A one-dimensional mixture of four Bose gases with contact repulsion

Spinless particles fill an infinite line, with ħ = 1, total density 1 and pair potentials λc δ(x − x′). We bound the ground-state energy per particle, E, at λ = 0.02, 0.2, 0.5 and 10.

Species | Density | Mass | c with A | c with B | c with C | c with D
A (boson) | 0.2 | 1 | 2 | 1 | 2 | 3
B (boson) | 0.4 | 1 | 1 | 3 | 1 | 0
C (boson) | 0.3 | 1 | 2 | 1 | 5 | 1
D (boson) | 0.1 | 1 | 3 | 0 | 1 | 4

Bounds on E and e(γ) are rounded outwards (lower ones down, upper ones up). Gaps come from the printed numbers.

A Lieb–Liniger gas of density n, inverse mass μ and coupling g has the energy density μn³e(γ)/2, with γ = g/(μn). Here e rises from γ at weak coupling to π²/3, and is enclosed from its integral equation, at the unrounded γ. The lowest state of any symmetry is bosonic, so this is a lower bound for any set of species that share μ and g. Split H into such pieces, where the μ's of those that hold a species add to at most its 1/mass, and the g's of those that hold a pair to at most its λc. The pieces' energies add to a lower bound.

λ | Piece | n | μ | g | γ | e(γ) ≥ | Energy
0.02 | ABC | 0.9 | 0.34 | 0.02 | 0.0654 | 0.05854 | 0.007255
0.02 | ACD | 0.6 | 0.27 | 0.02 | 0.123 | 0.1060 | 0.003091
0.02 | B | 0.4 | 0.66 | 0.04 | 0.152 | 0.1279 | 0.002701
0.02 | C | 0.3 | 0.39 | 0.06 | 0.513 | 0.3738 | 0.001968
0.02 | D | 0.1 | 0.73 | 0.06 | 0.822 | 0.5487 | 0.000200
So E ≥ 0.01521. Unused coupling: AD 0.04.
0.2 | ABC | 0.9 | 0.39 | 0.2 | 0.570 | 0.4080 | 0.05800
0.2 | ACD | 0.6 | 0.32 | 0.2 | 1.04 | 0.6593 | 0.02279
0.2 | B | 0.4 | 0.61 | 0.4 | 1.64 | 0.9177 | 0.01791
0.2 | C | 0.3 | 0.29 | 0.6 | 6.90 | 2.030 | 0.00795
0.2 | D | 0.1 | 0.68 | 0.6 | 8.82 | 2.220 | 0.00075
So E ≥ 0.1074. Unused coupling: AD 0.4.
0.5 | ABC | 0.9 | 0.47 | 0.5 | 1.18 | 0.7251 | 0.1242
0.5 | ACD | 0.6 | 0.41 | 0.5 | 2.03 | 1.061 | 0.0470
0.5 | B | 0.4 | 0.53 | 1 | 4.72 | 1.720 | 0.0292
0.5 | C | 0.3 | 0.12 | 1.5 | 41.7 | 2.996 | 0.0049
0.5 | D | 0.1 | 0.59 | 1.5 | 25.4 | 2.830 | 0.0008
So E ≥ 0.206. Unused coupling: AD 1.
10 | ABC | 0.9 | 1 | 10 | 11.1 | 2.383 | 0.8686
10 | D | 0.1 | 1 | 40 | 400 | 3.257 | 0.0016
So E ≥ 0.870. Unused coupling: AA 10, AC 10, AD 30, BB 20, CC 40, CD 10.

From above, a group of species shares one Lieb–Liniger wavefunction, with μ averaged over its particles and g over its pairs. Groups that overlap are independent, and add the mean field λc n n′ for each two of their species. Separate domains divide the line; n is then the density inside one, and its energy is weighted by its share.

λ | Group | Domain (share) | n | μ | g | γ | e(γ) ≤ | Energy
0.02 | AD | 1 (1) | 0.3 | 1 | 4/75 | 0.178 | 0.1481 | 0.001999
0.02 | B | 1 (1) | 0.4 | 1 | 0.06 | 0.150 | 0.1269 | 0.004061
0.02 | C | 1 (1) | 0.3 | 1 | 0.1 | 0.333 | 0.2589 | 0.003495
Mean field adds 0.007000, so E ≤ 0.01656.
0.2 | AD | 1 (1) | 0.3 | 1 | 8/15 | 1.78 | 0.9706 | 0.01310
0.2 | B | 1 (1) | 0.4 | 1 | 0.6 | 1.50 | 0.8624 | 0.02760
0.2 | C | 1 (1) | 0.3 | 1 | 1 | 3.33 | 1.436 | 0.01939
Mean field adds 0.07000, so E ≤ 0.1301.
0.5 | A | 1 (0.21) | 20/21 | 1 | 1 | 1.05 | 0.6635 | 0.0602
0.5 | B | 2 (0.79) | 40/79 | 1 | 1.5 | 2.96 | 1.343 | 0.0689
0.5 | C | 2 (0.79) | 30/79 | 1 | 2.5 | 6.58 | 1.994 | 0.0431
0.5 | D | 2 (0.79) | 10/79 | 1 | 2 | 15.8 | 2.602 | 0.0021
Mean field adds 0.0949, so E ≤ 0.270.
10 | AC | 1 (0.55) | 10/11 | 1 | 30.8 | 33.9 | 2.935 | 0.6064
10 | B | 2 (0.45) | 8/9 | 1 | 30 | 33.8 | 2.934 | 0.4636
10 | D | 2 (0.45) | 2/9 | 1 | 40 | 180 | 3.218 | 0.0079
So E ≤ 1.078.

Method | λ = 0.02 | λ = 0.2 | λ = 0.5 | λ = 10
E ≥, pieces of one species (0.03 s per λ) | 0.00847 | 0.0522 | 0.086 | 0.157
E ≥, pieces of up to two species (0.09 s) | 0.01371 | 0.0935 | 0.171 | 0.501
E ≥, pieces of up to three species (0.1 s) | 0.01521 | 0.1074 | 0.206 | 0.870
E ≥, pieces of up to four species (0.1 s) | 0.01521 | 0.1074 | 0.206 | 0.870
E ≤, all independent | 0.01668 | 0.1343 | 0.292 | 4.258
E ≤, one group | 0.01722 | 0.1430 | 0.304 | 1.346
E ≤, all apart | 0.03031 | 0.2326 | 0.461 | 1.456
E ≤, best grouping | 0.01656 | 0.1301 | 0.270 | 1.078
best gap/upper bound | 8.2% | 17% | 24% | 19%